Temple and Lehmann bounds for the Cornell potential for strangeonium in the d wave

In the continuum in three dimensions, H = −2∇² + V(r), in GeV and GeV⁻¹, for two quarks of mass 0.5, with V(r) = −0.25/r + 0.2r. Bound the lowest level E with ℓ = 2, using N-term polynomials in r times r³ e^(−0.6r) or in r² times r³ e^(−0.05r²) as reduced radial functions. Errors are relative to the kinetic energy.

Bounds are rounded outwards (lower ones down, upper ones up), and Temple's parameter ρ is rounded down. Errors and the gap come from the printed numbers.

Temple's bound, E ≥ ⟨H⟩ − σ²/(ρ − ⟨H⟩) with σ² = ⟨H²⟩ − ⟨H⟩², follows from (H − E)(H − ρ) ≥ 0. It needs a ρ above ⟨H⟩ and no higher than the rest of this sector's spectrum. Interval arithmetic shows V + 12/r² ≥ 4.0702 + 0.0576918432/sinh²(0.076r) − 3.49459552 sech²(0.076r). That Pöschl–Teller potential, a constant plus 2[α²s(s − 1)/sinh²(αr) − α²b(b + 1) sech²(αr)] with α = 0.076, s = 2.79 and b = 16.9, adds 2[−α²(b − s − 2n)²] to that constant for n nodes. It therefore has its second level at 4.0702 + 2[−(0.076·12.11)²] ≈ 2.3761, so take ρ = 2.37. For reference, node counting gives 1.78520138 < E < 1.78520139, with a kinetic energy near 0.625. The tables give the N-term Ritz upper bound, that state's variance and Temple bound, and Lehmann's lower bound. Brackets give errors from the middle of the node count's interval.

For u = r³ e^(−0.6r), Hu/u = 6.95/r − 0.72 + 0.2r. ⟨1/r⟩ = 1/5 = 0.2 and ⟨r⟩ = 35/6 ≈ 5.833333, so ⟨H⟩ ≈ 1.836667. The square is 48.3025/r² − 10.008/r + 3.2984 − 0.288r + 0.04r², so ⟨H²⟩ ≈ 2.318520 − 2.001600 + 3.298400 − 1.680000 + 1.555556 ≈ 3.490876 and σ² ≈ 0.11753. Temple subtracts 0.11753/0.53333 ≈ 0.2204.
With u normalized and ru added, the matrices of 1, H and H² are S ≈ [[1, 5.83333], [5.83333, 38.8889]], H ≈ [[1.83667, 10.5278], [10.5278, 72.875]] and G ≈ [[3.49088, 19.0926], [19.0926, 139.021]]. From the unrounded entries, Ritz's equation is λ² − 4.41810λ + 4.73410 ≈ 0. Lehmann's bound, the best Temple bound in the span, is the root below ρ of det(G − ρH − λ(H − ρS)), here λ² − 6.91903λ + 9.05080 ≈ 0.
N | Ritz | its σ² | its Temple bound | Lehmann
1 | 1.837 (8.3%) | 0.1175 | 1.616 (27%) | 1.616 (27%)
2 | 1.8273 (6.7%) | 0.0708 | 1.696 (14%) | 1.751 (5.5%)
3 | 1.7892 (0.64%) | 0.00860 | 1.774 (1.8%) | 1.7785 (1.1%)
4 | 1.7877 (0.40%) | 0.0120 | 1.767 (2.9%) | 1.7791 (0.98%)
6 | 1.785286 (0.014%) | 0.000394 | 1.78461 (0.095%) | 1.78485 (0.056%)
8 | 1.785229 (0.0044%) | 0.000170 | 1.78493 (0.043%) | 1.78509 (0.018%)
At N = 8 (50 ms), the Ritz state's innermost 1% of probability carries 54% of σ², and its outermost 1% carries 29%.

For u = r³ e^(−0.05r²), Hu/u = −0.25/r + 1.4 + 0.2r − 0.02r². ⟨1/r⟩ = 8√10/(75√π) ≈ 0.1903066, ⟨r⟩ = 3.2√10/√π ≈ 5.709197 and ⟨r²⟩ = 35, so ⟨H⟩ ≈ 1.7942628. The square is 0.0625/r² − 0.7/r + 1.86 + 0.57r − 0.016r² − 0.008r³ + 0.0004r⁴, so ⟨H²⟩ ≈ 0.0025000 − 0.1332146 + 1.8600000 + 3.2542424 − 0.5600000 − 1.8269431 + 0.6300000 ≈ 3.226585 and σ² ≈ 0.007206. Temple subtracts 0.007206/0.5757 ≈ 0.01252.
Adding r²u gives S ≈ [[1, 35], [35, 1575]], H ≈ [[1.79426, 61.7463], [61.7463, 2979.09]] and G ≈ [[3.22658, 108.596], [108.596, 5750.48]]. From the unrounded entries, Ritz's equation is λ² − 4.236604λ + 4.379034 ≈ 0. Lehmann's is λ² − 4.669742λ + 5.145765 ≈ 0.
N | Ritz | its σ² | its Temple bound | Lehmann
1 | 1.7943 (1.5%) | 0.00721 | 1.7817 (0.56%) | 1.7817 (0.56%)
2 | 1.78942 (0.67%) | 0.00543 | 1.7800 (0.83%) | 1.7818 (0.54%)
3 | 1.78532 (0.019%) | 0.000331 | 1.78475 (0.072%) | 1.78476 (0.071%)
4 | 1.78532 (0.019%) | 0.0003392 | 1.78473 (0.075%) | 1.78478 (0.067%)
6 | 1.7852131 (0.0019%) | 0.0000616 | 1.785107 (0.015%) | 1.785111 (0.014%)
8 | 1.7852043 (0.00047%) | 0.0000217 | 1.785167 (0.0055%) | 1.785168 (0.0053%)
At N = 8 (50 ms), the Ritz state's innermost 1% of probability carries 59% of σ², and its outermost 1% carries 7%. The node count's ρ = 2.387 would take Lehmann's bound to 1.785177 (0.0039%).

With ρ = 2.37, the tables give at best 1.785168 ≤ E ≤ 1.7852043, a gap of 0.0058%.